Two-mode Rabi model: lowest level of a sector

A doublet (σz = ±1, σ₊ = σ₋† = |↑⟩⟨↓|) couples to untruncated oscillators a and b. In units of a's quantum,
H = a†a + b†b + σz + 0.3(ab + a†b†)(σ₊ + σ₋).
Enclose the lowest energy E among the states that H connects to |0,0,↓⟩ (no quanta in a, none in b).

Bounds are rounded outwards (lower ones down, upper ones up). Gaps, misses and percentage errors come from the printed numbers.

abσ₊ annihilates |0,0,↓⟩, and a†b†σ₊ and a†b†σ₋ alternately generate |0,0,↓⟩, |1,1,↑⟩, |2,2,↓⟩, |3,3,↑⟩, |4,4,↓⟩, …. In this chain d(n) = ⟨n|H|n⟩ and β(n) = ⟨n−1|H|n⟩², counting sites from 0.
|2j,2j,↓⟩: d(2j) = 2j + 2j − 1 = 4j − 1, β(2j) = 0.09(2j)².
|2j+1,2j+1,↑⟩: d(2j+1) = (2j+1) + (2j+1) + 1 = 4j + 3, β(2j+1) = 0.09(2j+1)².
Thus d = −1, 3, 3, 7, 7, 11, 11, 15, … and β = 0, 0.09, 0.36, 0.81, 1.44, 2.25, 3.24, 4.41, ….

For any weight q > 0, a link can lower the energy by at most qψ(n)² + (β/q)ψ(n−1)², by a completed square. So H ≥ diag R, with R(n) = d(n) − q(n) − β(n+1)/q(n+1) and q(0) = 0. The weights q(2j) = 1.6(2j) and q(2j+1) = 1.6(2j+1) give
R(2j) = 4j − 1 − 1.6(2j) − 0.05625(2j+1) = 0.6875j − 1.05625,
R(2j+1) = 4j + 3 − 1.6(2j+1) − 0.05625(2j+2) = 0.6875j + 1.2875.
So R = −1.05625, 1.2875, −0.36875, 1.975, 0.31875, … and E ≥ R(0) = −1.05625.

Now keep sites 0 to 3 exact. Beyond site 3, R(n) ≥ R(4) = 0.31875 ≥ x = −1.023, so there the pivots of H − x, eliminated inwards by p(n) = d(n) − x − β(n+1)/p(n+1), are at least q(n). From q(4) = 6.4, rounding down:
p(3): 8.023 − 1.44/6.4 → 7.798
p(2): 4.023 − 0.81/7.798 → 3.9191
p(1): 4.023 − 0.36/3.9191 → 3.9311
p(0): 0.023 − 0.09/3.9311 → 0.0001
All are positive, so E ≥ −1.023. The state ψ = (100, −8, 1) has Σψ² = 10065 and Σdψ² = −10000 + 192 + 3 = −9805, and the links subtract 2(800√0.09 + 8√0.36) ≥ 489.6, so ⟨H⟩ ≤ (−9805 − 489.6)/10065 ≤ −1.0228.

The coupling lowers the level by S = d(0) − E ≈ 0.0229. Each row is a separate certificate, whose pivots keep more digits than the worked ones.
last site kept | lower (pivots) | upper (chain cut there) | gap/S | time
1 | −1.02302 | −1.02237 | 0.028 | 3 ms
2 | −1.022904 | −1.022881 | 0.0010 | 3 ms
3 | −1.02289474 | −1.02289433 | 1.8e-5 | 3 ms
4 | −1.022894664 | −1.022894651 | 5.7e-7 | 3 ms

The bound −1.05625 misses by 146% of S, of which 41% is ⟨R⟩ − R(0) and 59% the dropped squares. Uncertified, ⟨a†a⟩ ≈ 0.00607, ⟨b†b⟩ ≈ 0.00607 and ⟨σz⟩ ≈ −0.988.

Second-order perturbation theory about site 0 gives −1 − 0.09/4 ≈ −1.0225000, which is too high by 1.7% of S. Fourth order adds (0.09/4²)(0.09/4 − 0.36/4) ≈ −0.0003797, and the sum, −1.0228797, is too high by 0.065% of S. Without the odd links (rotating-wave approximation) the lowest level is the unpaired |0,0,↓⟩, at −1, which is too high by 100% of S.

With the couplings scaled by λ, new round weights, and the miss and S taken from each row's upper bound:
λ | bound from the least R | E | its miss/S
0.25 | −1.00375 | [−1.00141, −1.00140] | 168%
0.5 | −1.01500 | [−1.00565, −1.00564] | 166%
1.5 | −1.1350 | [−1.0528, −1.0527] | 156%
2 | −1.2250 | [−1.0973, −1.0972] | 131%
3 | −1.648 | [−1.254, −1.253] | 156%